A ground-state bootstrap for a spin-½ chain with XX, X and Z terms

Each site n ∈ ℤ has a spin ½, with Pauli matrices Xₙ, Yₙ, Zₙ, and

H = Σₙ [−XₙXₙ₊₁ − 0.5 Xₙ + Zₙ].

Without a trial state, bound ⟨XₙXₙ₊₁⟩ and the energy per site, e, in every translation-invariant ground state.

Bounds are rounded outwards (lower ones down, upper ones up). Widths and percentages come from the printed bounds.

A ground state is stationary and no local operator A can lower its energy, so ⟨[H, A]⟩ = 0 and ⟨A†[H, A]⟩ ≥ 0. Here

[H, Xₙ] = 2i(Yₙ),
[H, Yₙ] = 2i(−Xₙ − 0.5Zₙ − Xₙ₋₁Zₙ − ZₙXₙ₊₁),
[H, Zₙ] = 2i(0.5Yₙ + Xₙ₋₁Yₙ + YₙXₙ₊₁).

A semidefinite program over locally translation-invariant density matrices on three spins gives only ⟨XₙXₙ₊₁⟩ ≥ −1. Each line adds one equation, or the real part of one inequality, rescaled and with its strings translated to the origin. It was picked for its gain and brevity, from up to 12 violated ones tried at that step. Its value at the previous optimum and the program's new bound follow. Any last steps that gained almost nothing are left out.
- A = 2Z₂ − iX₁Y₂: ⟨X₁ − 4Z₁ + 20X₁X₂ − 8X₁X₃⟩ ≥ 8 (was −28.00), and now ⟨XₙXₙ₊₁⟩ ≥ −0.042.
- A = Y₁Z₂ + Z₁Y₂ + iZ₁Z₂: ⟨X₁ − 2Z₁ + 4X₁X₂ + 4X₁X₃ − 4X₁X₂X₃⟩ ≥ 2 (was −2.57), and now ⟨XₙXₙ₊₁⟩ ≥ 0.110.
- A = Y₁: ⟨2X₁ + Z₁ + 2X₁Z₂ + 2Z₁X₂⟩ = 0 (was −0.86), and now ⟨XₙXₙ₊₁⟩ ≥ 0.154.
- A = 2X₁ − 2iY₁ + Z₁X₂: ⟨X₁ − 22Z₁ + 24X₁X₂ + 4Y₁Y₂ − 2Z₁X₂ − 8X₁X₃ − 4X₁Z₂X₃⟩ ≥ 24 (was 16.68), and now ⟨XₙXₙ₊₁⟩ ≥ 0.579.

Starting afresh from ⟨XₙXₙ₊₁⟩ ≤ 1:
- A = 3X₁ − iY₁: ⟨X₁ − 20Z₁ + 4X₁X₂⟩ ≥ 12 (was 4.00), and now ⟨XₙXₙ₊₁⟩ ≤ 0.873.
- A = X₁Y₂: ⟨2Z₁ + 2X₁X₂ + X₁Z₂ − 2Y₁Y₂ + 2X₁Z₂X₃⟩ = 0 (was 0.59), and now ⟨XₙXₙ₊₁⟩ ≤ 0.857.
- A = Z₁Y₂: ⟨Y₁Y₂ − 2Z₁X₂ − Z₁Z₂ + 2X₁Y₂Y₃ − 2Z₁Z₂X₃⟩ = 0 (was 0.29), and now ⟨XₙXₙ₊₁⟩ ≤ 0.850.

Starting afresh from e ≤ 1.351:
- A = 2X₁Y₂ − 2iY₁Y₂ − iZ₁Z₂: ⟨3X₁ − 14Z₁ + 20X₁X₂ − 2Y₁Y₂ + 3Z₁X₂ − 8Z₁Z₂ − 8X₁X₃ − 2X₁Z₂X₃ + 8Z₁X₂X₃⟩ ≥ 8 (was −37.26), and now e ≤ 0.341.
- A = X₁ − iY₁: ⟨X₁ − 4Z₁ + 4X₁X₂⟩ ≥ 4 (was −1.26), and now e ≤ −0.766.
- A = 2X₁ + iY₁X₂ + iY₁Z₂: ⟨13X₁ − 7Z₁ + 8X₁X₂ + 2X₁Z₂ − 2Z₁X₂⟩ ≥ 0 (was −2.61), and now e ≤ −0.820.

The state may be averaged over complex conjugation and over the Pauli strings that commute with H, which settles many equations. With the remaining ones that fit the window (for single strings A within it), and the inequalities of all A on k adjacent spins, the bounds are as follows. Widths are those of e, relative to the estimate |e| ≈ 1.70228 from the trial state below.

spins | k | equations | ⟨XₙXₙ₊₁⟩ | e | width / |e| | time
3 | 2 | 6 | 0.820 to 0.840 | −1.704 to −1.665 | 2.3% | 0.09 s
4 | 3 | 28 | 0.83892 to 0.83917 | −1.70242 to −1.70228 | 0.0082% | 0.8 s
5 | 3 | 120 | 0.83900 to 0.83917 (unconverged) | −1.70241 to −1.70228 (unconverged) | 0.0076% | 3 s
6 | 3 | 496 | 0.83915 to 0.83917 | −1.70230 to −1.70228 | 0.0012% | 63 s

A matrix-product state of bond dimension 4 has ⟨XₙXₙ₊₁⟩ = 0.83916 and proves e ≤ −1.70228. On five spins:

conditions | ⟨XₙXₙ₊₁⟩
equations only | −0.791 to 0.83917
equations, k = 1 | 0.807 to 0.83917
equations, k = 2 | 0.8357 to 0.83917
equations, k = 3 | 0.83900 to 0.83917 (unconverged)
e ≤ −1.70228 only | 0.8360 to 0.8423
equations, k = 3, e ≤ −1.70228 | 0.83901 to 0.83917 (unconverged)

Without a trial state, the best bounds are 0.83915 ≤ ⟨XₙXₙ₊₁⟩ ≤ 0.83917 and −1.70230 ≤ e ≤ −1.70228. They come from the first table's row for six spins. The programs' certificates are not printed.